Temple–Kato bounds from the top down for a linear rotor in an axial field

(a) A linear rotor has H = L² + V with V = (1/2) cos²θ − cos³θ, in units of its rotational constant. E₀ < E₁ < … are its levels among functions of θ alone. Starting from a crude lower bound on E₂, enclose E₁ and then E₀.
(b) As in (a), with V = 2 cos²θ − cos³θ.
(c) As in (a), with V = 4 cos²θ − cos³θ.

Bounds are rounded outwards (lower ones down, upper ones up), and energy variances are rounded up. Gaps and percentages come from the rounded numbers as printed.

(a) Here ∇²ψ = ψ″ + ψ′ cot θ, with weight sin θ. With c = cos θ ∈ [−1, 1], V = c²/2 − c³.

Without V, level n is n(n + 1). Since
  V + 1/2 = −c³ + c²/2 + 1/2 = (1 − c)[(c + 1/4)² + 7/16] ≥ 0
min–max gives E₂ ≥ 6 − 1/2 = 11/2.

Write η for a state's mean energy and σ² for its variance. For χ = −1/6 + c + c²/4, (H − 2)χ = −c⁵/4 − 7c⁴/8 + 2c³/3 + 11c²/12 − 1/6. Averaging over the normalized measure, ⟨cⁿ⁺²⟩/⟨cⁿ⟩ = (n + 1)/(n + 3) and odd moments vanish, so ⟨c²⟩ = 1/3, ⟨c⁴⟩ = 1/5, ⟨c⁶⟩ = 1/7, ⟨c⁸⟩ = 1/9 and ⟨c¹⁰⟩ = 1/11. Then
  ‖χ‖² = ⟨c⁴/16 + c³/2 + 11c²/12 − c/3 + 1/36⟩ = 1/80 + 11/36 + 1/36 = 83/240
  (χ, (H − 2)χ) = ⟨−c⁷/16 − 15c⁶/32 − 2c⁵/3 + 25c⁴/24 + 29c³/36 − 7c²/36 − c/6 + 1/36⟩ = −15/224 + 5/24 − 7/108 + 1/36 = 631/6048
  ‖(H − 2)χ‖² = ⟨c¹⁰/16 + 7c⁹/16 + 83c⁸/192 − 13c⁷/8 − 167c⁶/144 + 47c⁵/36 + 163c⁴/144 − 2c³/9 − 11c²/36 + 1/36⟩ = 1/176 + 83/1728 − 167/1008 + 163/720 − 11/108 + 1/36 = 2983/73920
so η₁ = 2 + (631/6048)/(83/240) = 24071/10458 and σ₁² = (2983/73920)/(83/240) − (3155/10458)² < 0.0257. As (H − E₁)(H − 11/2) ≥ 0, E₁ ≥ 24071/10458 − 0.0257/(11/2 − 24071/10458) > 2.2936.

Now E₁ ≥ 9/4 serves in Temple's inequality for the lowest level. For ψ = 1 + c/4, Hψ = −c⁴/4 − 7c³/8 + c²/2 + c/2. With the same moments,
  ‖ψ‖² = ⟨c²/16 + c/2 + 1⟩ = 1/48 + 1 = 49/48
  (ψ, Hψ) = ⟨−c⁵/16 − 15c⁴/32 − 3c³/4 + 5c²/8 + c/2⟩ = −3/32 + 5/24 = 11/96
  ‖Hψ‖² = ⟨c⁸/16 + 7c⁷/16 + 33c⁶/64 − 9c⁵/8 − 5c⁴/8 + c³/2 + c²/4⟩ = 1/144 + 33/448 − 1/8 + 1/12 = 157/4032
so η = (11/96)/(49/48) = 11/98 and σ² = (157/4032)/(49/48) − (11/98)² = 184/7203. Thus E₀ ≥ 11/98 − (184/7203)/(9/4 − 11/98) = 1765/17598 > 0.1002.

Since E₀ ≤ 11/98, also (H − 11/98)(H − E₁) ≥ 0, and χ gives Kato's E₁ ≤ 24071/10458 + 0.0257/(24071/10458 − 11/98) < 2.3135.

So 0.1002 ≤ E₀ ≤ 0.1123, a gap of 2.0% of the zero-point energy (0.610). Numerically (uncertified) E₀ ≈ 0.10952. On the same scale the lower bound misses it by 1.5%, and the upper by 0.46%. The interval 2.2936 ≤ E₁ ≤ 2.3135, around the numerical 2.29951, is 0.91% of the numerical spacing.

(b) With c = cos θ ∈ [−1, 1], V = 2c² − c³.

Without V, level n is n(n + 1). Since
  V = 2c² − c³ = c²(2 − c) ≥ 0
min–max gives E₂ ≥ 6.

For χ = −1/4 + c + c²/2, (H − 3)χ = −c⁵/2 + 9c³/4 + c² − c − 1/4. Averaging over the normalized measure, ⟨cⁿ⁺²⟩/⟨cⁿ⟩ = (n + 1)/(n + 3) and odd moments vanish, so ⟨c²⟩ = 1/3, ⟨c⁴⟩ = 1/5, ⟨c⁶⟩ = 1/7, ⟨c⁸⟩ = 1/9 and ⟨c¹⁰⟩ = 1/11. Then
  ‖χ‖² = ⟨c⁴/4 + c³ + 3c²/4 − c/2 + 1/16⟩ = 1/20 + 1/4 + 1/16 = 29/80
  (χ, (H − 3)χ) = ⟨−c⁷/4 − c⁶/2 + 5c⁵/4 + 11c⁴/4 − c³/16 − 11c²/8 + 1/16⟩ = −1/14 + 11/20 − 11/24 + 1/16 = 139/1680
  ‖(H − 3)χ‖² = ⟨c¹⁰/4 − 9c⁸/4 − c⁷ + 97c⁶/16 + 19c⁵/4 − 7c⁴/2 − 25c³/8 + c²/2 + c/2 + 1/16⟩ = 1/44 − 1/4 + 97/112 − 7/10 + 1/6 + 1/16 = 194/1155
so η₁ = 3 + (139/1680)/(29/80) = 1966/609 and σ₁² = (194/1155)/(29/80) − (139/609)² < 0.412. As (H − E₁)(H − 6) ≥ 0, E₁ ≥ 1966/609 − 0.412/(6 − 1966/609) > 3.07960.

Now E₁ ≥ 3 serves in Temple's inequality for the lowest level. For ψ = 1 + 3c/16 − c²/4, (H − 1)ψ = c⁵/4 − 11c⁴/16 − 5c³/8 + 3c²/4 + 3c/16 − 1/2. With the same moments,
  ‖ψ‖² = ⟨c⁴/16 − 3c³/32 − 119c²/256 + 3c/8 + 1⟩ = 1/80 − 119/768 + 1 = 3293/3840
  (ψ, (H − 1)ψ) = ⟨−c⁷/16 + 7c⁶/32 + 71c⁵/256 − 127c⁴/128 − 17c³/32 + 233c²/256 + 3c/32 − 1/2⟩ = 1/32 − 127/640 + 233/768 − 1/2 = −1397/3840
  ‖(H − 1)ψ‖² = ⟨c¹⁰/16 − 11c⁹/32 + 41c⁸/256 + 79c⁷/64 − 35c⁶/64 − 185c⁵/128 + 65c⁴/64 + 29c³/32 − 183c²/256 − 3c/16 + 1/4⟩ = 1/176 + 41/2304 − 5/64 + 13/64 − 61/256 + 1/4 = 1015/6336
so η = 1 + (−1397/3840)/(3293/3840) = 1896/3293 and σ² = (1015/6336)/(3293/3840) − (1397/3293)² < 0.00684. Thus E₀ ≥ 1896/3293 − 0.00684/(3 − 1896/3293) > 0.57294.

Since E₀ ≤ 1896/3293, also (H − 1896/3293)(H − E₁) ≥ 0, and χ gives Kato's E₁ ≤ 1966/609 + 0.412/(1966/609 − 1896/3293) < 3.38357.

So 0.57294 ≤ E₀ ≤ 0.57577, a gap of 0.49% of the zero-point energy. Numerically (uncertified) E₀ ≈ 0.575289. On the same scale the lower bound misses it by 0.41%, and the upper by 0.084%. The interval 3.07960 ≤ E₁ ≤ 3.38357, around the numerical 3.155259, is 12% of the numerical spacing.

(c) With c = cos θ ∈ [−1, 1], V = 4c² − c³.

Without V, level n is n(n + 1). Since
  V = 4c² − c³ = c²(4 − c) ≥ 0
min–max gives E₂ ≥ 6.

For χ = c, (H − 4)χ = −c⁴ + 4c³ − 2c. Averaging over the normalized measure, ⟨cⁿ⁺²⟩/⟨cⁿ⟩ = (n + 1)/(n + 3) and odd moments vanish, so ⟨c²⟩ = 1/3, ⟨c⁴⟩ = 1/5, ⟨c⁶⟩ = 1/7 and ⟨c⁸⟩ = 1/9. Then
  ‖χ‖² = ⟨c²⟩ = 1/3
  (χ, (H − 4)χ) = ⟨−c⁵ + 4c⁴ − 2c²⟩ = 4/5 − 2/3 = 2/15
  ‖(H − 4)χ‖² = ⟨c⁸ − 8c⁷ + 16c⁶ + 4c⁵ − 16c⁴ + 4c²⟩ = 1/9 + 16/7 − 16/5 + 4/3 = 167/315
so η₁ = 4 + (2/15)/(1/3) = 22/5 and σ₁² = (167/315)/(1/3) − (2/5)² = 751/525. As (H − E₁)(H − 6) ≥ 0, E₁ ≥ 22/5 − (751/525)/(6 − 22/5) = 589/168 > 3.5059.

Now E₁ ≥ 7/2 serves in Temple's inequality for the lowest level. For ψ = 1 + c/8 − c²/2, (H − 1)ψ = c⁵/2 − 17c⁴/8 − c³/2 + 3c²/2 + c/8. With ⟨c¹⁰⟩ = 1/11 as well,
  ‖ψ‖² = ⟨c⁴/4 − c³/8 − 63c²/64 + c/4 + 1⟩ = 1/20 − 21/64 + 1 = 231/320
  (ψ, (H − 1)ψ) = ⟨−c⁷/4 + 9c⁶/8 + 31c⁵/64 − 47c⁴/16 − 3c³/8 + 97c²/64 + c/8⟩ = 9/56 − 47/80 + 97/192 = 527/6720
  ‖(H − 1)ψ‖² = ⟨c¹⁰/4 − 17c⁹/8 + 257c⁸/64 + 29c⁷/8 − 6c⁶ − 65c⁵/32 + 17c⁴/8 + 3c³/8 + c²/64⟩ = 1/44 + 257/576 − 6/7 + 17/40 + 1/192 = 2327/55440
so η = 1 + (527/6720)/(231/320) = 5378/4851 and σ² = (2327/55440)/(231/320) − (527/4851)² < 0.0464. Thus E₀ ≥ 5378/4851 − 0.0464/(7/2 − 5378/4851) > 1.0892.

Since E₀ ≤ 5378/4851, also (H − 5378/4851)(H − E₁) ≥ 0, and χ gives Kato's E₁ ≤ 22/5 + (751/525)/(22/5 − 5378/4851) < 4.8347.

So 1.0892 ≤ E₀ ≤ 1.1087, a gap of 1.8% of the zero-point energy. Numerically (uncertified) E₀ ≈ 1.10581. On the same scale the lower bound misses it by 1.5%, and the upper by 0.26%. The interval 3.5059 ≤ E₁ ≤ 4.8347, around the numerical 4.25821, is 42% of the numerical spacing.